The Neumann gap of a polyomino of 15 squares

A B · · · ·
· C · D · ·
· E F G H I
J K L M N ·
O · · · · ·

With ∂ψ/∂n = 0 on the boundary of these 15 unit squares, the continuum −∇² has λ₁ = 0. Bound λ₂. Where does the comparison with a graph lose?

Bounds are rounded outwards (lower ones down, upper ones up). Widths come from the printed bounds.

Let m be the mean of ψ on a square. Over adjacent pairs, Σ(m − m′)² ≤ ∫|∇ψ|², and the variance within the squares is at most ∫|∇ψ|²/π². Adding the variances between and within them gives 1/λ₂ ≤ 1/a + 1/π², where a is the gap of the squares' graph Laplacian.

Dropping EK, GM and HN leaves a tree. Join every pair of squares by its path. By Cauchy–Schwarz, 15/a is at most the largest total length of the paths through one link.

link | smaller side | sizes | each side's summed distances to it | total length
FL | JKLMNO | 6, 9 | 9, 18 | 6×9 + 9×9 + 6×18 = 243
EF | ABCE | 4, 11 | 6, 23 | 4×11 + 11×6 + 4×23 = 202
FG | DGHI | 4, 11 | 4, 25 | 4×11 + 11×4 + 4×25 = 188
CE | ABC | 3, 12 | 3, 34 | 3×12 + 12×3 + 3×34 = 174
KL | JKO | 3, 12 | 3, 30 | 3×12 + 12×3 + 3×30 = 162
BC | AB | 2, 13 | 1, 46 | 2×13 + 13×1 + 2×46 = 131
JK | JO | 2, 13 | 1, 42 | 2×13 + 13×1 + 2×42 = 123
GH | HI | 2, 13 | 1, 37 | 2×13 + 13×1 + 2×37 = 113
LM | MN | 2, 13 | 1, 33 | 2×13 + 13×1 + 2×33 = 105
AB | A | 1, 14 | 0, 59 | 14 + 59 = 73
JO | O | 1, 14 | 0, 55 | 14 + 55 = 69
HI | I | 1, 14 | 0, 50 | 14 + 50 = 64
MN | N | 1, 14 | 0, 46 | 14 + 46 = 60
DG | D | 1, 14 | 0, 39 | 14 + 39 = 53

So a ≥ 5/81 and λ₂ ≥ 0.0613. The full Laplacian has the diagonal (1, 2, 2, 1, 3, 3, 4, 3, 1, 2, 3, 3, 3, 2, 1). With 0.16 taken off it, the pivots are 0.840, 0.650, 0.300, 0.840, −0.489, 4.89, 2.44, 2.43, 0.429, 1.84, 3.39, 2.53, 1.82, 0.015, 0.179. Only E's is negative, so a > 0.16 and λ₂ ≥ 0.157. From above, try a bilinear ψ with these corner values:

 23  23  22   ·   ·   ·   ·
 24  20  18 −10  −9   ·   ·
  ·  10   6  −7 −11 −15 −16
  4   4   1  −5 −11 −14 −16
  4   3  −1  −6 −11 −13   ·
  4   4   ·   ·   ·   ·   ·

Summed from A to O, ∫|∇ψ|² = (46 + 88 + 784 + 40 + 256 + 604 + 160 + 76 + 16 + 4 + 88 + 196 + 184 + 40 + 4)/6 = 431, ∫ψ² = (18244 + 15544 + 6952 + 3094 + 1120 + 346 + 2680 + 5890 + 8380 + 508 + 154 + 370 + 2542 + 5422 + 508)/36 = 11959/6 and ∫ψ = 1. Without its mean, ψ gives λ₂ ≤ 0.217. On triangles of diameter h, Crouzeix–Raviart elements with Liu's correction, and conforming linear ones, give these lower and upper bounds:

h | edges | lower | upper | width/upper | time
1 | 103 | 0.174 | 0.218 | 20% | 9 ms
1/2 | 386 | 0.185 | 0.202 | 8.4% | 10 ms
1/4 | 1492 | 0.1900 | 0.1965 | 3.3% | 30 ms
1/8 | 5864 | 0.1919 | 0.1945 | 1.3% | 0.2 s (also bounding λ₃ to λ₆)

Test each step on an accurate normalized trial state, of energy 0.1931 (uncertified). Its Σ(m − m′)² is 0.161, which is 83% of that energy. Its means carry 98.5% of the norm, and their Rayleigh quotient on the graph is 0.163, against a ≈ 0.161. The largest jumps in m are 0.20 at CE, 0.16 at BC, 0.15 at EF and 0.14 at FG.